Two strictly correlated electrons in a nanocrystal of 9 cubes

In continuous space, the density ρ is constant on unit cubes, listed with their lowest corners: A (0,1,0) 0.1, B (1,1,0) 0.1, C (0,2,0) 0.1, D (1,2,0) 0.1, E (1,1,1) 0.2, F (0,2,1) 0.1, G (1,2,1) 0.1, H (1,0,2) 0.9, J (1,1,2) 0.3. Pairs at distance d repel with w = 1/d. V is the least mean repulsion of any plan, a joint distribution of the 2 positions with density ρ.

Bounds on V are rounded outwards (lower ones down, upper ones up). Gaps come from the printed numbers.

With ∫rρ = (2.7, 2.5, 3.8) and ∫r²ρ = 17.20, the mean d² of a pair is at most 2(17.20 − 27.98/2) = 6.42, which would need a fixed centre of mass. As w is falling and convex in d², V ≥ 0.394.

A plan on cell centres becomes a continuous one, with the same distances, when all particles slide together across their cells. This one gives V ≤ 0.586:
probability | cells | d² | repulsion, rounded
0.1 | AJ | 5 | 0.4472
0.1 | BH | 5 | 0.4472
0.1 | CH | 9 | 0.3333
0.1 | DH | 8 | 0.3536
0.2 | EH | 2 | 0.7071
0.1 | FH | 6 | 0.4082
0.1 | GH | 5 | 0.4472
0.2 | HJ | 1 | 1.0000

For a lower bound, take any plan and round each coordinate up or down at random, independently and without bias, to a mesh of spacing h. That adds a variance of h²/6 on average, so if w″ ≤ κ the repulsion rises by at most κh²/6 for each pair and axis, or κh²/2 in all. Lowering 1/d to (3c² − d²)/(2c³) for d < c makes κ = 2/c³. Whatever the plan, each cell's weight goes equally to its corners, giving node occupations m. So for any potential u on the nodes, the rounded plan costs at least the mesh bound, Σmu + min(repulsion − Σu), minimized over all their configurations. For h = 1 and c = 2.4, with an optimal u rounded:
y = 1, z = 0, x = 0, 1, 2: m = 0.0125, 0.025, 0.0125; u = 0.035, 0.074, 0.057
y = 2, z = 0, x = 0, 1, 2: m = 0.025, 0.05, 0.025; u = 0.025, 0.057, 0.043
y = 3, z = 0, x = 0, 1, 2: m = 0.0125, 0.025, 0.0125; u = 0, 0.019, 0.008
y = 1, z = 1, x = 0, 1, 2: m = 0.0125, 0.05, 0.0375; u = 0.111, 0.202, 0.185
y = 2, z = 1, x = 0, 1, 2: m = 0.0375, 0.1, 0.0625; u = 0.091, 0.16, 0.146
y = 3, z = 1, x = 0, 1, 2: m = 0.025, 0.05, 0.025; u = 0.045, 0.09, 0.075
y = 0, z = 2, x = 1, 2: m = 0.1125, 0.1125; u = 0.202, 0.185
y = 1, z = 2, x = 1, 2: m = 0.175, 0.175; u = 0.3, 0.264
y = 2, z = 2, x = 0, 1, 2: m = 0.0125, 0.0875, 0.075; u = 0.144, 0.235, 0.218
y = 3, z = 2, x = 0, 1, 2: m = 0.0125, 0.025, 0.0125; u = 0.065, 0.107, 0.09
y = 0, z = 3, x = 1, 2: m = 0.1125, 0.1125; u = 0.163, 0.149
y = 1, z = 3, x = 1, 2: m = 0.15, 0.15; u = 0.234, 0.218
y = 2, z = 3, x = 1, 2: m = 0.0375, 0.0375; u = 0.198, 0.182
Rounded down, Σmu is 0.3653 and the minimum is 0.0241, with particles at (1, 1, 1) and (2, 1, 3).

Finer meshes, with upper bounds from sliding plans across cells of side h (the best of which stands for V in gap/V), give
h | nodes | c | mesh bound | κh²/2, rounded up | V ≥ | V ≤ | gap/V | time
1 | 34 | 2.4 | 0.389 | 0.073 | 0.316 | 0.586 | 58% | 0.02 s
1/2 | 153 | 2 | 0.434 | 0.032 | 0.402 | 0.485 | 18% | 0.05 s
1/3 | 412 | 1.9 | 0.445 | 0.017 | 0.428 | 0.470 | 9.0% | 0.2 s
1/4 | 865 | 1.8 | 0.4514 | 0.0108 | 0.4406 | 0.4652 | 5.3% | 1 s

Averages over the finest plan (uncertified):
one electron in | its partner's position | distance
A, around (0.5, 1.5, 0.5) | (1.8, 1.0, 2.6) | 2.6
B, around (1.5, 1.5, 0.5) | (1.4, 0.9, 2.8) | 2.4
C, around (0.5, 2.5, 0.5) | (1.6, 0.8, 2.3) | 2.8
D, around (1.5, 2.5, 0.5) | (1.3, 0.7, 2.4) | 2.7
E, around (1.5, 1.5, 1.5) | (1.5, 0.4, 2.8) | 1.9
F, around (0.5, 2.5, 1.5) | (1.8, 0.6, 2.3) | 2.5
G, around (1.5, 2.5, 1.5) | (1.3, 0.4, 2.4) | 2.3
H, around (1.5, 0.5, 2.5) | (1.2, 2.0, 1.4) | 2.2
J, around (1.5, 1.5, 2.5) | (1.3, 0.6, 1.7) | 1.9